Delsarte–Yudin bounds for 39 particles on the sphere S⁴ with the Riesz repulsion 1/r⁶

N = 39 classical particles lie on the unit sphere in ℝ⁵, and r is the chord between two. The energy E sums 1/r⁶ over all 741 pairs, and E₀ is its minimum.

Bounds are rounded outwards (lower ones down, upper ones up). Gaps come from the printed bounds.

With t = x·y = 1 − r²/2, a pair has f(t) = 1/(2 − 2t)³. The zonal polynomials of S⁴ are P₁ = t, P₂ = (5t² − 1)/4, P₃ = (7t³ − 3t)/4, P₄ = (21t⁴ − 14t² + 1)/8, P₅ = (33t⁵ − 30t³ + 5t)/8, P₆ = (429t⁶ − 495t⁴ + 135t² − 5)/64, … By the addition theorem, each structure factor S_k = 1 + (2/39) Σ_pairs P_k(t) is a sum of squares. For h = Σ c_k P_k,
E = 760.5 c₀ − 19.5 h(1) + Σ_pairs (f − h) + 19.5 Σ_(k≥1) c_k S_k,
so E₀ ≥ 760.5 c₀ − 19.5 h(1) if h ≤ f and c₁, c₂, … ≥ 0.

Where should h touch f? The uniform moments are ⟨t^j⟩ = 0, 1/5, 0, 3/35, 0, 1/21, … If S₁ to S_m vanished, a particle's 38 partners would have Σ t^j = 39⟨t^j⟩ − 1 = −1, 34/5, −1, 82/35, −1, 6/7, … up to j = m. Rule m, the Gauss or Radau quadrature for these sums, puts w partners at each root t of a polynomial. As f's derivatives are nonnegative, its Hermite interpolant there is an h ≤ f. Each has c_k ≥ 0, and proves E₀ ≥ 19.5 Σ w f. The last column is the rule's own 1 + Σ w P_(m+1)(t), which no real configuration can make negative. All entries are calculated from the unrounded t and w.
m | polynomial | t (w) | f(t) | lower bound | S_(m+1)
1 | 38t + 1 | −1/38 (38) | 0.1156 | 85 | −8.5
2 | (t + 1)(185t − 29) | −1 (6.01), 0.157 (31.99) | 0.01563, 0.2085 | 131 | −8.6
3 | 165t² + 20t − 29 | −0.484 (17.46), 0.363 (20.54) | 0.03823, 0.4836 | 206.6 | −2.7
4 | (t + 1)(203t² − 18t − 29) | −1 (1.54), −0.336 (19.64), 0.425 (16.82) | 0.01563, 0.05239, 0.6571 | 236.0 | −1.6
5 | 133t³ + 70t² − 37t − 10 | −0.762 (4.97), −0.218 (18.16), 0.453 (14.87) | 0.02285, 0.06923, 0.7650 | 248.5 | 1.6
At m = 6, the rule has a root outside (−1, 1). Rule 5 has S₇ = 3.5, S₈ = 0.081, S₉ = −0.64, S₁₀ = 1.5, S₁₁ = 1.2.

For an explicit h of degree 5, round the nodes to −0.75, −0.75, −0.2, −0.2, 0.45, 0.45 (doubled where h is tangent). Calculated unrounded and shown to 4 decimals, f's divided differences are
order 0: 0.0233, 0.0233, 0.0723, 0.0723, 0.7513, 0.7513
order 1: 0.04, 0.0891, 0.1808, 1.0446, 4.0981
order 2: 0.0893, 0.1668, 1.3288, 4.6977
order 3: 0.1408, 0.9684, 5.1829
order 4: 0.6896, 3.5121
order 5: 2.352
h = 0.0233 + 0.04(t + 0.75) + 0.0893(t + 0.75)² + 0.1408(t + 0.75)²(t + 0.2) + 0.6896(t + 0.75)²(t + 0.2)² + 2.352(t + 0.75)²(t + 0.2)²(t − 0.45)
= 0.1111 + 0.2432t + 0.5556t² + 2.2685t³ + 4.1001t⁴ + 2.352t⁵
= 0.5737 + 1.7755 P₁ + 2.6312 P₂ + 2.5181 P₃ + 1.5619 P₄ + 0.5702 P₅.
Here f − h = (t + 0.75)²(t + 0.2)²(t − 0.45)² f⁽⁶⁾(ξ)/720 ≥ 0, h(1) = 9.631 and E₀ ≥ 248.

Rule 5 violates S₉ ≥ 0. Linear programs go further, with h ≤ f proved in interval arithmetic.
degree | k > 5 held at S_k ≈ 0 | nearest shells t (w) with w ≥ 0.01, uncertified | lower bound | next S_k ≤ −0.002 (k ≤ 20) | seconds
9 | 9 | −0.369 (7.7), −0.14 (11.85), 0.457 (14.51) | 249.80 | – | 0.05

The best of 1000 numerical descents has, numerically, 11 kinds of site, with t from −0.998 to 0.572. Its verified energy gives 249.80 ≤ E₀ ≤ 258.82. Relative to the upper bound, the gap is 67% at degree 1, 49% at 2, 20% at 3, 8.8% at 4, 4.0% at 5 and 3.5% at 9.

Of the remaining gap of 9.02, Σ (f − h) supplies 64.7% (all shares are uncertified, and from unrounded values). Here the trial's pairs are assigned to the relaxed optimum's nearest shell in t:
r | partners, relaxed | partners, trial | share of gap
1.042 | 14.5 | 14.1 | 37.4%
1.510 | 11.8 | 12.87 | 5.2%
1.655 | 7.70 | 8.05 | 1.8%
1.894 | 3.95 | 2.97 | 20.3%
The S_k supply 35.3%. Forbidding P_k at degree 9 adds the last column to the relative gap. A 0 means zero within the solvers' tolerance.
k | c_k | relaxed S_k | trial S_k | share of gap | loss
1 | 1.83 | 0 | 0.00016 | 0.1% | 87%
2 | 2.73 | 0 | 0.0089 | 5.2% | 59%
3 | 2.66 | 0 | 0.0058 | 3.3% | 41%
4 | 1.69 | 0 | 0.030 | 11.1% | 16%
5 | 0.681 | 0 | 0.070 | 10.4% | 4.6%
6 | 0 | 1.9 | 2.2 | 0% | 0
7 | 0 | 3.1 | 1.9 | 0% | 0
8 | 0 | 0.20 | 0.98 | 0% | 0
9 | 0.116 | 0 | 0.21 | 5.2% | 0.49%

No slack term can exceed the gap, so a ground state has every r ≥ 0.64 (by interval bounds on the last f − h; the trial's least is 0.926) and S₁ ≤ 9.02/(19.5c₁) ≤ 0.26, or |Σx| ≤ 3.2.